Bottom of the lowest band, from local energies, in a monoclinic lattice with space group P2/c

A particle in the infinite continuum has H = −∇² + V, where

V = 0.3 C₁ + 0.2 C₂ + 0.2 C₃
C₁ = cos x
C₂ = cos y
C₃ = sin(x − z) sin y

The coordinates are the phases bᵢ·r of the cell's reciprocal basis, so ∇² = ∂x² + 0.5∂x∂z + 1.25∂y² + 1.5∂z², with energies in units of ħ²b₁²/2m. Reciprocal vectors G = (h, j, l) have integer entries, and |G|² = h² + 0.5hl + 1.25j² + 1.5l². Bound the least energy E₀, which is measured from V's mean.

Bounds are rounded outwards (lower ones down, upper ones up). Percentages come from the printed numbers.

Term by term V ≥ −(0.3×1 + 0.2×1 + 0.2×1) = −0.7, and subdividing the cell proves V ≥ v = −0.583. To improve on E₀ ≥ −0.583, write H = (∇ + ∇S)†·(∇ + ∇S) + ε, with S real and periodic. Here ε = V + ∇²S − |∇S|² is the local energy of exp(−S). The first term is nonnegative and annihilates exp(−S), so min ε ≤ E₀ ≤ max ε (Barta).

Build S from C₁, C₂ and C₃. Each symmetrized wave C below has −∇²C = tC, so its coefficient in ∇Cᵢ·∇Cⱼ is that in CᵢCⱼ times (tᵢ + tⱼ − t)/2.

wave | t | size at most
C₁ | 1 | 1
C₂ | 1.25 | 1
C₃ | 3.25 | 1
C₄ = cos x cos y | 2.25 | 1
C₅ = sin y sin z | 2.75 | 1
C₆ = cos 2x | 4 | 1
C₇ = cos 2y | 5 | 1
C₈ = sin(2x − z) sin y | 5.75 | 1
C₉ = sin(x − z) sin 2y | 7 | 1
C₁₀ = cos(2x − 2z) | 8 | 1
C₁₁ = cos(2x − 2z) cos 2y | 13 | 1

C₁² = 1/2 + (1/2) C₆, so |∇C₁|² = 1/2 − (1/2) C₆
C₁C₂ = C₄, so ∇C₁·∇C₂ = 0
C₁C₃ = −(1/2) C₅ + (1/2) C₈, so ∇C₁·∇C₃ = −(3/8) C₅ − (3/8) C₈
C₂² = 1/2 + (1/2) C₇, so |∇C₂|² = 5/8 − (5/8) C₇
C₂C₃ = (1/2) C₉, so ∇C₂·∇C₃ = −(5/8) C₉
C₃² = 1/4 − (1/4) C₇ − (1/4) C₁₀ + (1/4) C₁₁, so |∇C₃|² = 13/16 − (3/16) C₇ + (3/16) C₁₀ − (13/16) C₁₁

For S = s₁C₁ + s₂C₂ + s₃C₃, ε has mean −0.5 s₁² − 0.625 s₂² − 0.8125 s₃², and its terms include C₁ times 0.3 − s₁, C₂ times 0.2 − 1.25 s₂ and C₃ times 0.2 − 3.25 s₃.

The coefficients 0.3, 0.16 and 4/65 would make ∇²S cancel V. Tuned for a term-by-term estimate, S = 0.3 C₁ + 0.16 C₂ + 0.061 C₃ gives
ε = −0.0640233125 + 0.00175 C₃ + 0.013725 C₅ + 0.045 C₆ + 0.0166976875 C₇ + 0.013725 C₈ + 0.0122 C₉ − 0.0006976875 C₁₀ + 0.0030233125 C₁₁.
The waves add up to at most 0.10682 in size, so E₀ ≥ −0.1709.

Tuned for the true minimum, S = 0.24 C₁ + 0.14 C₂ + 0.058 C₃ gives
ε = −0.04378325 + 0.06 C₁ + 0.025 C₂ + 0.0115 C₃ + 0.01044 C₅ + 0.0288 C₆ + 0.01288075 C₇ + 0.01044 C₈ + 0.01015 C₉ − 0.00063075 C₁₀ + 0.00273325 C₁₁.
Subdivision proves −0.1272 ≤ ε ≤ 0.088 everywhere.

Since min ε is concave in S, it can be maximized numerically, and then proved by subdivision. The listed waves join S in order of their terms' sizes in the last ε above. The shortfall is measured from the upper end of −0.0622390 ≤ E₀ ≤ −0.0622389, which Ritz's method and a Schur complement give in 517 fully symmetric functions (the ground state is positive, so it has that symmetry).

waves in S | rounded coefficients of C₁, C₂, C₃ | E₀ ≥ | relative shortfall | time
C₁, C₂ and C₃ | 0.24, 0.14, 0.058 | −0.1272 | 104% | 66 ms
+ C₆, C₇ | 0.28, 0.15, 0.059 | −0.0871 | 40% | 88 ms
+ C₅, C₈, C₉ | 0.29, 0.16, 0.061 | −0.0716 | 15% | 0.1 s
+ C₄, C₁₀, C₁₁ | 0.29, 0.16, 0.061 | −0.0693 | 11% | 0.3 s
+ 11 more from the previous row's ε | 0.29, 0.16, 0.061 | −0.06277 | 0.85% | 1.9 s
+ 22 more from the previous row's ε | 0.29, 0.16, 0.061 | −0.062308 | 0.11% | 1.7 s

Second-order perturbation theory gives −0.3²×(1/2)/1 − 0.2²×(1/2)/1.25 − 0.2²×(1/4)/3.25 ≈ −0.06408, which is provably too low, by about 3.0% of |E₀|.

Scale V by λ, and compare the first row's bound and relative shortfall with those of the Schur complement on the 6 functions of least t, which lowers λV among the rest to a floor proved afresh for each λ. Barta's bounds use the unrounded coefficients.

λ | E₀ at most | floor of λV | rounded coefficients in S | Barta | Schur
0.25 | −0.003997135 | −0.146 | 0.073, 0.040, 0.015 | −0.00964 (141%) | −0.003997182 (0.0012%)
1 | −0.0622389 | −0.583 | 0.24, 0.14, 0.058 | −0.1272 (104%) | −0.062284 (0.072%)
4 | −0.770 | −2.34 | 0.58, 0.37, 0.20 | −1.077 (40%) | −0.792 (2.9%)
16 | −5.56 | −9.33 | 1.2, 0.75, 0.57 | −6.28 (13%) | −7.10 (28%)

Barta's bound is the higher only at λ = 16.